Error bounds on the dipole moment μ_z of triplet BeN⁺

BeN⁺ has a bond of 1.59 Å, with z pointing from Be to N. Ĥ is the Coulomb Hamiltonian of 6 electrons (4 more are frozen) in 8 orbitals: 3σ² 4σ² 1π² of Hartree–Fock (ROHF) in cc-pVTZ, and the 4 virtual combinations closest to the ANO-RCC-MB space. Its rounded integrals define a finite-basis problem, not the continuum one. Energies are in mEh, with totals counted from E(ROHF) = −68.685 Eh. The spin-averaged Fock levels are 3σ −1227 (79% on N), 4σ −706 (88% on N), 1π −421 (91% on N), 5σ −301 (95% on Be), 2π −120 (91% on Be) and 6σ 172 (71% on Be). Percentages are uncertified weights of orbitals on atoms and, below, of vectors in excitations i → a of the ROHF determinant (only the largest are listed).

ψ is the lowest of 384 ³A₂ states (in C₂v), and A is the dipole moment μ_z, Σqz over all charges q, about the centre of nuclear charge (in D). Operators are projected on these states. Atomic orbitals are the valence ANO-RCC-MB functions, projected on the active orbitals and Löwdin-orthogonalized. Enclose ⟨A⟩ in ψ from the means E, a and standard deviations σ, Δ of Ĥ, A in trial states φ: configuration interaction truncated by excitation rank. A sharp floor under the second level may be used. Bounds are rounded outwards. Widths are taken from the printed bounds; other table entries, intermediate steps and diagnostics use unrounded values.

As an exception, ratios quoted in the text come from the printed numbers. Bounds on sin θ are rounded up, and the worst-case cos θ down.

The one-electron matrix of A has the rounded eigenvalues −4.76, −2.57 (×2), −1.16, 2.33, 4.99 (×2), 8.92, and the frozen electrons add 4.18. Filling the unrounded ones from either end with 4 up spins and 2 down spins gives A₋ = −14.3 ≤ A ≤ A₊ = 39.4. Shell by shell, ROHF gives 4.182 (frozen electrons) − 2×1.812 (3σ) − 2×2.298 (4σ) − 2×2.113 (1π) ≈ −8.26. The determinant's Δ² = 2×1.98² (4σ → 5σ) + 2×1.80² (1π → 2π) + 2×1.66² (4σ → 6σ) + 2×0.449² (3σ → 6σ) ≈ 4.50², and its σ² = 195² is 14% 3σ 1π → 2π 6σ, 13% 3σ² → 6σ² and 12% 4σ 1π → 2π 6σ. The second ³A₂ level (85% 4σ → 5σ), rounded down, is β = 65. A verified Cholesky factorization of Ĥ − β plus a rank-one term proves that only ψ lies below it (this step needs the whole matrix, and is not timed below).

Write ψ = φ cos θ + χ sin θ, with χ ⊥ φ. Any admixture of levels above β adds to the spread of φ's energy, so (Temple, Eckart) tan θ ≤ σ/(β − E), which for CISD is 63.13/(65 + 34.6): at worst, sin θ = 0.536 and cos θ = 0.8442. If B ⪰ 0 has mean b in φ, Cauchy–Schwarz gives ⟨B⟩ ≥ ⟨ψ|B|φ⟩²/b ≥ (b cos θ − Δ sin θ)²/b for a positive bracket (Weinhold). Here a = −6.94 and Δ = 4.765. For B = A + 14.3 the bracket is 7.36×0.8442 − 4.765×0.536 = 3.66, so ⟨A⟩ ≥ −14.3 + 3.66²/7.36 ≈ −12.5. For B = 39.4 − A the bracket is 46.34×0.8442 − 4.765×0.536 = 36.57, so ⟨A⟩ ≤ 39.4 − 36.57²/46.34 ≈ 10.6.

The same steps for each trial state, with the milliseconds taken to find it, give:
φ | dimension | ms | E | σ | a | Δ | sin θ ≤ | lower | upper
ROHF | 1 | <0.1 | 0.0 | 195 | −8.26 | 4.50 | 0.949 | A₋ | 37.0
CIS | 15 | 0.2 | −2.7 | 191 | −8.21 | 4.55 | 0.943 | A₋ | 36.6
CISD | 85 | 0.6 | −34.6 | 63.1 | −6.94 | 4.76 | 0.536 | −12.5 | 10.6
CISDT | 227 | 3 | −36.5 | 19.5 | −6.95 | 4.67 | 0.189 | −8.9 | −3.5
CISDTQ | 349 | 7 | −36.6 | 7.19 | −6.93 | 4.68 | 0.0706 | −7.7 | −6.0
CISDTQ5 | 383 | 8 | −36.6 | 0.716 | −6.93 | 4.68 | 0.00705 | −7.00 | −6.85

The ROHF value, −8.262, is first excluded by CISDTQ, and CISDTQ5 proves that correlation in this space raises ⟨A⟩ by 1.26 to 1.42 D. ⟨A⟩ is negative, as CISDT is the first to prove. The width at CISDTQ5 is 11% of 1.33, the distance from ROHF's −8.26 to the uncertified true −6.93.

Diagonalization (uncertified) gives E₀ = −36.64 and ⟨A⟩ = −6.928, and locates the slack. For some of the trial states, the table compares the bound on sin θ that an exact E₀ would allow with the true value, and then shows what the error χ is made of and how much it changes ⟨A⟩:
φ | E − E₀ | Eckart's √((E − E₀)/(β − E₀)) | true sin θ | χ | unsigned cosine of χ and (A − a)φ | linear term, sin 2θ ⟨χ, Aφ⟩ | ⟨A⟩ − a
CISD | 2.0 | 0.15 | 0.040 | 72% triples | 0.015 | −0.0057 | 0.015
CISDT | 0.15 | 0.039 | 0.0082 | 83% quadruples | 0.25 | 0.019 | 0.020
CISDTQ | 0.014 | 0.012 | 0.0020 | 92% 5-fold excitations | 0.065 | 0.0012 | 0.0013
CISDTQ5 | 8.5×10⁻⁵ | 0.00092 | 0.00012 | 95% 6-fold excitations | 0.0063 | 7.2×10⁻⁶ | 7.7×10⁻⁶

At CISDT, the bound on sin θ is 23 times the truth: it allows for an error only 102 above E₀, while the root-mean-square excitation is 2370. For CISDT, (A − a)φ is 89% singles and χ mainly quadruples, and taking the two as parallel overstates the linear term 4.0-fold.

With CISDTQ5's sin θ ≤ 0.00705, other observables are bounded too:
observable | range | ROHF | a | Δ | lower | upper
Be–N midpoint density, the density of all electrons halfway between those nuclei (in a₀⁻³) | [0, 0.198] | 0.1862 | 0.1766 | 0.0424 | 0.1759 | 0.1772
valence population of N, the number of electrons in its atomic orbitals | [0, 6] | 5.149 | 5.017 | 0.712 | 5.006 | 5.028

Varying Be–N, with new orbitals, CISDTQ5 gives:
Be–N | β − E | σ | sin θ ≤ | range | a | Δ | lower | upper
1.40 Å | 114 | 0.429 | 0.00375 | [−12.7, 35.7] | −6.893 | 3.89 | −6.923 | −6.863
1.59 Å | 102 | 0.716 | 0.00705 | [−14.3, 39.4] | −6.93 | 4.68 | −7.00 | −6.85
1.90 Å | 94 | 0.561 | 0.00599 | [−16.8, 45.4] | −6.07 | 5.58 | −6.14 | −6.00
2.10 Å | 97 | 0.263 | 0.00272 | [−18.5, 49.2] | −5.696 | 5.68 | −5.727 | −5.664
2.50 Å | 100 | 0.0274 | 0.000275 | [−21.6, 57] | −6.1883 | 5.60 | −6.1915 | −6.1852

So ⟨A⟩ is higher at 2.10 Å than at any other value shown.